A lower bound worked in full for isocyanosilylene (HSiNC) with Si–N at 3 Å, (4e, 4o)

The model geometry is planar Cs, with these bond lengths in Å: Si–N 1.77; C–N 1.18; Si–H 1.44. Angles: Si–N–C 180°, H–Si–N 99°. From there Si–N is set to 3 Å, the pieces moving rigidly. H is the Coulomb Hamiltonian of 4 electrons in the 4 natural orbitals of a ¹A′ CASSCF/cc-pVDZ solution, with 12 inner orbitals (10 a′, 2 a″) kept full.

Orbitals (Cs labels; main atomic weights):
1 (a′): σ(Si–N); N 2p 52%, N 2s 28%
2 (a′): on Si; Si 3s 67%, Si 3p 28%
3 (a″): Si 3pπ
4 (a′): σ*(Si–N); Si 3p 57%, N 2p 10%, non-valence 27%

With E_pq = Σ_σ a†_pσ a_qσ, and leaving out the constant energy of the nuclei and inner orbitals, H = Σ h_pq E_pq + ½ Σ (pq|rs)(E_pq E_rs − δ_qr E_ps). The integrals below, rounded to whole millihartrees (mEh), define this finite model, whose lower bounds say nothing about the continuum. Those not related to them by permutation symmetry are zero.
h₁₁ = −1519, h₂₂ = −1374, h₃₃ = −1131, h₄₄ = −1001, h₁₂ = −17, h₁₄ = −103, h₂₄ = 74
(11|11) = 589, (22|22) = 438, (33|33) = 458, (44|44) = 441, (11|22) = 222, (11|33) = 209, (11|44) = 477, (22|33) = 426, (22|44) = 276, (33|44) = 267
(12|12) = 21, (13|13) = 4, (14|14) = 141, (23|23) = 102, (24|24) = 35, (34|34) = 9
(11|12) = −58, (11|14) = 161, (11|24) = −71, (12|14) = −45, (12|22) = 35, (12|24) = 6, (12|33) = 38, (12|44) = −26, (13|23) = 16, (13|34) = −3, (14|22) = −32, (14|24) = −22, (14|33) = −40, (14|44) = 97, (22|24) = 26, (23|34) = 9, (24|33) = 22, (24|44) = −51

Enclose its lowest singlet energy E by a trial state and a certificate short enough to check.

Energy bounds are rounded outwards (lower ones down, upper ones up), and floors on eigenvalues and the certificate's constant are rounded down. Gaps come from the printed energies.

The determinant Φ with occupations |2200⟩ has E₀ = 2h₁₁ + 2h₂₂ + (11|11) + (22|22) + 4(11|22) − 2(12|12) = −3913. These orthogonal functions have its spin:
E₃₂²Φ/2, with coupling to Φ (23|23) = 102, lies −2h₂₂ + 2h₃₃ − (22|22) + (33|33) − 4(11|22) + 4(11|33) + 2(12|12) − 2(13|13) = 488 above it
E₄₁²Φ/2, with coupling to Φ (14|14) = 141, lies −2h₁₁ + 2h₄₄ − (11|11) + (44|44) − 4(11|22) + 4(22|44) + 2(12|12) − 2(24|24) = 1076 above it
E₄₁E₄₂Φ, with squared norm 2 and coupling to Φ 2(14|24) = −44
E₃₁²E₄₂²Φ/4, with coupling to Φ 0
E₄₂²Φ/2, with coupling to Φ (24|24) = 35
On Φ and these, H − E₀ has the lower triangle [0; 102, 488; 141, 0, 1076; −44, 0, 24, 2064; 0, 141, 102, −32, 1598; 35, 9, 21, 210, 4, 1529]. The coefficients 1, −0.2, −0.13, 0.02, 0.03, −0.02 give E ≤ −3913 − 42.6826/1.059 ≤ −3953.30. Full CI, which is numerically exact, gives E ≤ −3954.009, so the correlation energy E₀ − E is 41.009 mEh.

On 4 electrons, H is a sum over pairs of K = (h + h′)/3 + v, where h and h′ act on the pair's two electrons and v is their repulsion. A singlet has on average 3 singlet and 3 triplet pairs. Each costs at least K's lowest eigenvalue for its spin (the D condition). The normalized pair 11 has 2×(−1519)/3 + 589 = −423.7, and 12 has (−1519 − 1374)/3 + 222 ± 21. Here are K's blocks, as rounded lower triangles, each with a floor on its eigenvalues that was proved by exact elimination.
Singlet 11, 12, 14, 22, 24, 33, 44: [−423.7; −90.0, −721.3; 179.1, −91.3, −222.0; 21.0, 41.5, 8.5, −478.0; −63.6, −60.3, −53.7, 71.7, −480.7; 4.0, 22.6, −4.2, 102.0, 12.7, −296.0; 141.0, −31.1, 88.6, 35.0, −37.2, 9.0, −226.3] ≥ −785.1
Singlet 13, 23, 34: [−670.3; 48.3, −307.0; −77.3, 55.7, −434.7] ≥ −703.4
Triplet 12, 14, 24: [−763.3; −1.3, −504.0; 72.3, −9.7, −550.7] ≥ −785.7
Triplet 13, 23, 34: [−678.3; 16.3, −511.0; 71.3, −37.7, −452.7] ≥ −702.7
So E ≥ −3×785.1 − 3×785.7 = −4712.4, a gap of 1849% of the correlation energy.

Holes give the Q condition. The full shell has the Fock elements F₁₁ = −1519 + 589 + 2×222 − 21 + 2×209 − 4 + 2×477 − 141 = 720, F₂₂ = −1374 + 438 + 2×222 − 21 + 2×426 − 102 + 2×276 − 35 = 754, F₃₃ = −1131 + 458 + 2×209 − 4 + 2×426 − 102 + 2×267 − 9 = 1016, F₄₄ = −1001 + 441 + 2×477 − 141 + 2×276 − 35 + 2×267 − 9 = 1295, F₁₂ = −10, F₁₄ = 8 and F₂₄ = −13, and the energy tr(h + F) = −1240. Its 4 holes have −F for h and the same repulsion, and form 3 singlet and 3 triplet pairs.
Singlet 11, 12, 14, 22, 24, 33, 44: [109.0; −77.3, −248.3; 223.9, −111.7, −53.7; 21.0, 54.2, 8.5, −64.7; −63.6, −28.7, −44.7, 42.9, −372.0; 4.0, 22.6, −4.2, 102.0, 12.7, −219.3; 141.0, −31.1, 133.4, 35.0, −66.0, 9.0, −422.3] ≥ −498.9
Singlet 13, 23, 34: [−365.7; 57.3, −62.0; −45.7, 35.3, −494.3] ≥ −514.9
Triplet 12, 14, 24: [−290.3; −21.7, −335.7; 40.7, −0.7, −442.0] ≥ −452.5
Triplet 13, 23, 34: [−373.7; 25.3, −266.0; 39.7, −17.3, −512.3] ≥ −525.0
So E ≥ −1240 − 3×514.9 − 3×525.0 = −4359.7, a gap of 989%.

Subtracting squares first does better. Let γ_pq = ⟨E_pq⟩ and Γ_pq,rs = Σ_στ ⟨a†_pσ a†_qτ a_sτ a_rσ⟩ = Γ_qp,sr = Γ_rs,pq in a real state, so that ⟨H⟩ = Σ h_pq γ_pq + ½ Σ (pr|qs) Γ_pq,rs. ‖B‖² is ⟨B†B⟩ summed over any spin components, P†_pq = a†_p↑a†_q↓ + a†_q↑a†_p↓ (one term if p = q), T†_pq creates a normalized triplet pair, and σ_pq = a†_p σ a_q with Pauli's matrices.
s₁ = ‖P†₁₁ + 0.73P†₁₄ − 0.29P†₁₂ + 0.14P†₄₄‖² = 2.2536 − 1.617γ₁₁ − 0.0841γ₂₂ − 0.5525γ₄₄ + 0.58γ₁₂ − 1.6644γ₁₄ + 0.4234γ₂₄ + 0.5Γ₁₁,₁₁ + 0.0841Γ₁₂,₁₂ + 0.0841Γ₁₂,₂₁ + 0.5329Γ₁₄,₁₄ + 0.5329Γ₁₄,₄₁ + 0.0098Γ₄₄,₄₄ − 0.58Γ₁₁,₁₂ + 1.46Γ₁₁,₁₄ + 0.14Γ₁₁,₄₄ − 0.4234Γ₁₂,₁₄ − 0.4234Γ₁₂,₄₁ − 0.0812Γ₁₂,₄₄ + 0.2044Γ₁₄,₄₄
s₂ = ‖P†₁₁ − 0.22P†₂₄ + 0.14P†₄₄‖² = 1.1164 − γ₁₁ − 0.0484γ₂₂ − 0.068γ₄₄ + 0.0616γ₂₄ + 0.5Γ₁₁,₁₁ + 0.0484Γ₂₄,₂₄ + 0.0484Γ₂₄,₄₂ + 0.0098Γ₄₄,₄₄ − 0.44Γ₁₁,₂₄ + 0.14Γ₁₁,₄₄ − 0.0616Γ₂₄,₄₄
s₃ = ‖P†₂₂ + 0.22P†₃₃ + 0.21P†₂₄ + 0.11P†₁₂‖² = 1.1608 − 0.0121γ₁₁ − 1.0562γ₂₂ − 0.0484γ₃₃ − 0.0441γ₄₄ − 0.22γ₁₂ − 0.0462γ₁₄ − 0.42γ₂₄ + 0.0121Γ₁₂,₁₂ + 0.0121Γ₁₂,₂₁ + 0.5Γ₂₂,₂₂ + 0.0441Γ₂₄,₂₄ + 0.0441Γ₂₄,₄₂ + 0.0242Γ₃₃,₃₃ + 0.22Γ₁₂,₂₂ + 0.0462Γ₁₂,₂₄ + 0.0484Γ₁₂,₃₃ + 0.0462Γ₁₂,₄₂ + 0.42Γ₂₂,₂₄ + 0.22Γ₂₂,₃₃ + 0.0924Γ₂₄,₃₃
s₄ = ‖P†₂₃ + 0.21P†₁₃‖² = 2.0882 − 0.0441γ₁₁ − γ₂₂ − 1.0441γ₃₃ − 0.42γ₁₂ + 0.0441Γ₁₃,₁₃ + 0.0441Γ₁₃,₃₁ + Γ₂₃,₂₃ + Γ₂₃,₃₂ + 0.42Γ₁₃,₂₃ + 0.42Γ₁₃,₃₂
s₅ = ‖P†₂₂ + 0.21P†₃₃ + 0.13P†₁₁ + 0.05P†₄₄‖² = 1.0635 − 0.0169γ₁₁ − γ₂₂ − 0.0441γ₃₃ − 0.0025γ₄₄ + 0.00845Γ₁₁,₁₁ + 0.5Γ₂₂,₂₂ + 0.02205Γ₃₃,₃₃ + 0.00125Γ₄₄,₄₄ + 0.13Γ₁₁,₂₂ + 0.0273Γ₁₁,₃₃ + 0.0065Γ₁₁,₄₄ + 0.21Γ₂₂,₃₃ + 0.05Γ₂₂,₄₄ + 0.0105Γ₃₃,₄₄
s₆ = ‖σ₂₂ + 0.04σ₄₄‖² = 3γ₂₂ + 0.0048γ₄₄ − 3Γ₂₂,₂₂ − 0.08Γ₂₄,₂₄ − 0.16Γ₂₄,₄₂ − 0.0048Γ₄₄,₄₄
s₇ = ‖T†₁₄ − 0.44T†₁₂‖² = 3.5808 − 1.7904γ₁₁ − 0.2904γ₂₂ − 1.5γ₄₄ + 1.32γ₂₄ + 0.0968Γ₁₂,₁₂ − 0.0968Γ₁₂,₂₁ + 0.5Γ₁₄,₁₄ − 0.5Γ₁₄,₄₁ − 0.44Γ₁₂,₁₄ + 0.44Γ₁₂,₄₁
s₈ = ‖σ₄₄ − 0.04σ₂₂‖² = 0.0048γ₂₂ + 3γ₄₄ − 0.0048Γ₂₂,₂₂ + 0.08Γ₂₄,₂₄ + 0.16Γ₂₄,₄₂ − 3Γ₄₄,₄₄
s₉ = ‖P†₁₂ + 0.5P†₂₄ − 0.23P†₂₂ + 0.09P†₃₃‖² = 2.561 − γ₁₁ − 1.3029γ₂₂ − 0.0081γ₃₃ − 0.25γ₄₄ + 0.46γ₁₂ − γ₁₄ + 0.23γ₂₄ + Γ₁₂,₁₂ + Γ₁₂,₂₁ + 0.02645Γ₂₂,₂₂ + 0.25Γ₂₄,₂₄ + 0.25Γ₂₄,₄₂ + 0.00405Γ₃₃,₃₃ − 0.46Γ₁₂,₂₂ + Γ₁₂,₂₄ + 0.18Γ₁₂,₃₃ + Γ₁₂,₄₂ − 0.23Γ₂₂,₂₄ − 0.0207Γ₂₂,₃₃ + 0.09Γ₂₄,₃₃

In ⟨H⟩ − 253s₁ − 181s₂ − 154s₃ − 110.5s₄ − 134s₅ − 15.2s₆ − 48.2s₇ − 64.1s₈ − 4s₉, these coefficients change:
constant: −2.2536×253 − 1.1164×181 − 1.1608×154 − 2.0882×110.5 − 1.0635×134 − 3.5808×48.2 − 2.561×4 ≥ −1507.09
γ₁₁: −1519 + 1.617×253 + 181 + 0.0121×154 + 0.0441×110.5 + 0.0169×134 + 1.7904×48.2 + 4 ≈ −829.6
γ₂₂: −1374 + 0.0841×253 + 0.0484×181 + 1.0562×154 + 110.5 + 134 − 3×15.2 + 0.2904×48.2 − 0.0048×64.1 + 1.3029×4 ≈ −963.51
γ₃₃: −1131 + 0.0484×154 + 1.0441×110.5 + 0.0441×134 + 0.0081×4 ≈ −1002.23
γ₄₄: −1001 + 0.5525×253 + 0.068×181 + 0.0441×154 + 0.0025×134 − 0.0048×15.2 + 1.5×48.2 − 3×64.1 + 0.25×4 ≈ −960.86
γ₁₂: −34 − 0.58×253 + 0.22×154 + 0.42×110.5 − 0.46×4 = −102.29
γ₁₄: −206 + 1.6644×253 + 0.0462×154 + 4 ≈ 226.21
γ₂₄: 148 − 0.4234×253 − 0.0616×181 + 0.42×154 − 1.32×48.2 − 0.23×4 ≈ 29.87
Γ₁₁,₁₁: 294.5 − 0.5×253 − 0.5×181 − 0.00845×134 ≈ 76.37
Γ₁₂,₁₂: 222 − 0.0841×253 − 0.0121×154 − 0.0968×48.2 − 4 ≈ 190.19
Γ₁₂,₂₁: 21 − 0.0841×253 − 0.0121×154 + 0.0968×48.2 − 4 ≈ −1.47
Γ₁₃,₁₃: 209 − 0.0441×110.5 ≈ 204.13
Γ₁₃,₃₁: 4 − 0.0441×110.5 ≈ −0.87
Γ₁₄,₁₄: 477 − 0.5329×253 − 0.5×48.2 ≈ 318.08
Γ₁₄,₄₁: 141 − 0.5329×253 + 0.5×48.2 ≈ 30.28
Γ₂₂,₂₂: 219 − 0.5×154 − 0.5×134 + 3×15.2 + 0.0048×64.1 − 0.02645×4 ≈ 120.8
Γ₂₃,₂₃: 426 − 110.5 = 315.5
Γ₂₃,₃₂: 102 − 110.5 = −8.5
Γ₂₄,₂₄: 276 − 0.0484×181 − 0.0441×154 + 0.08×15.2 − 0.08×64.1 − 0.25×4 ≈ 255.54
Γ₂₄,₄₂: 35 − 0.0484×181 − 0.0441×154 + 0.16×15.2 − 0.16×64.1 − 0.25×4 ≈ 10.62
Γ₃₃,₃₃: 229 − 0.0242×154 − 0.02205×134 − 0.00405×4 ≈ 222.3
Γ₄₄,₄₄: 220.5 − 0.0098×253 − 0.0098×181 − 0.00125×134 + 0.0048×15.2 + 3×64.1 ≈ 408.45
Γ₁₁,₁₂: −116 + 0.58×253 = 30.74
Γ₁₁,₁₄: 322 − 1.46×253 = −47.38
Γ₁₁,₂₂: 21 − 0.13×134 = 3.58
Γ₁₁,₂₄: −90 + 0.44×181 = −10.36
Γ₁₁,₃₃: 4 − 0.0273×134 ≈ 0.34
Γ₁₁,₄₄: 141 − 0.14×253 − 0.14×181 − 0.0065×134 ≈ 79.37
Γ₁₂,₁₄: −142 + 0.4234×253 + 0.44×48.2 ≈ −13.67
Γ₁₂,₂₂: 70 − 0.22×154 + 0.46×4 = 37.96
Γ₁₂,₂₄: 12 − 0.0462×154 − 4 ≈ 0.89
Γ₁₂,₃₃: 32 − 0.0484×154 − 0.18×4 ≈ 23.83
Γ₁₂,₄₁: −90 + 0.4234×253 − 0.44×48.2 ≈ −4.09
Γ₁₂,₄₂: −64 − 0.0462×154 − 4 ≈ −75.11
Γ₁₂,₄₄: −44 + 0.0812×253 ≈ −23.46
Γ₁₃,₂₃: 76 − 0.42×110.5 = 29.59
Γ₁₃,₃₂: 32 − 0.42×110.5 = −14.41
Γ₁₄,₄₄: 194 − 0.2044×253 ≈ 142.29
Γ₂₂,₂₄: 52 − 0.42×154 + 0.23×4 = −11.76
Γ₂₂,₃₃: 102 − 0.22×154 − 0.21×134 + 0.0207×4 ≈ 40.06
Γ₂₂,₄₄: 35 − 0.05×134 = 28.3
Γ₂₄,₃₃: 18 − 0.0924×154 − 0.09×4 ≈ 3.41
Γ₂₄,₄₄: −102 + 0.0616×181 ≈ −90.85
Γ₃₃,₄₄: 9 − 0.0105×134 ≈ 7.59
Sharing each, unrounded, among its equal moments gives new integrals, and a new K.
Singlet 11, 12, 14, 22, 24, 33, 44: [−400.33; −2.37, −408.98; 19.82, −3.90, −248.47; 3.58, 2.73, 8.49, −400.73; −7.33, 0.59, −65.05, −1.28, −375.29; 0.34, 16.85, −4.24, 40.06, 2.41, −223.55; 79.37, −16.59, 153.93, 28.30, −57.20, 7.59, 176.33] ≥ −411.15
Singlet 13, 23, 34: [−407.36; −9.46, −348.25; −5.30, 35.98, −378.36] ≥ −408.85
Triplet 12, 14, 24: [−406.03; 0.19, −309.02; 0.30, −21.05, −396.54] ≥ −406.06
Triplet 13, 23, 34: [−405.61; 4.95, −331.25; −0.70, −17.98, −396.36] ≥ −405.99
So E ≥ −1507.09 − 3×411.15 − 3×406.06 = −3958.72, a gap of 11%, and with the short trial state −3958.72 ≤ E ≤ −3953.30.

What each square buys, with the weights optimized afresh each time:
square | E ≥ with those up to it | E ≥ with all but it
s₁ | −4295 | −4287
s₂ | −4083.4 | −4061.0
s₃ | −4029.0 | −4005.6
s₄ | −4001.7 | −3999.7
s₅ | −3993.6 | −3993.7
s₆ | −3981.4 | −3983.6
s₇ | −3970.6 | −3979.2
s₈ | −3960.4 | −3969.0
s₉ | −3958.3 | −3960.4

A semidefinite program over all squares of aa, a†a† and a†a (DQG) certifies −3954.345 (a gap of 0.82%, in 0.02 s). Adding T1 and T2′, the sums of two squares of cubic operators whose three-electron terms cancel, gives −3954.010 (exact but for rounding).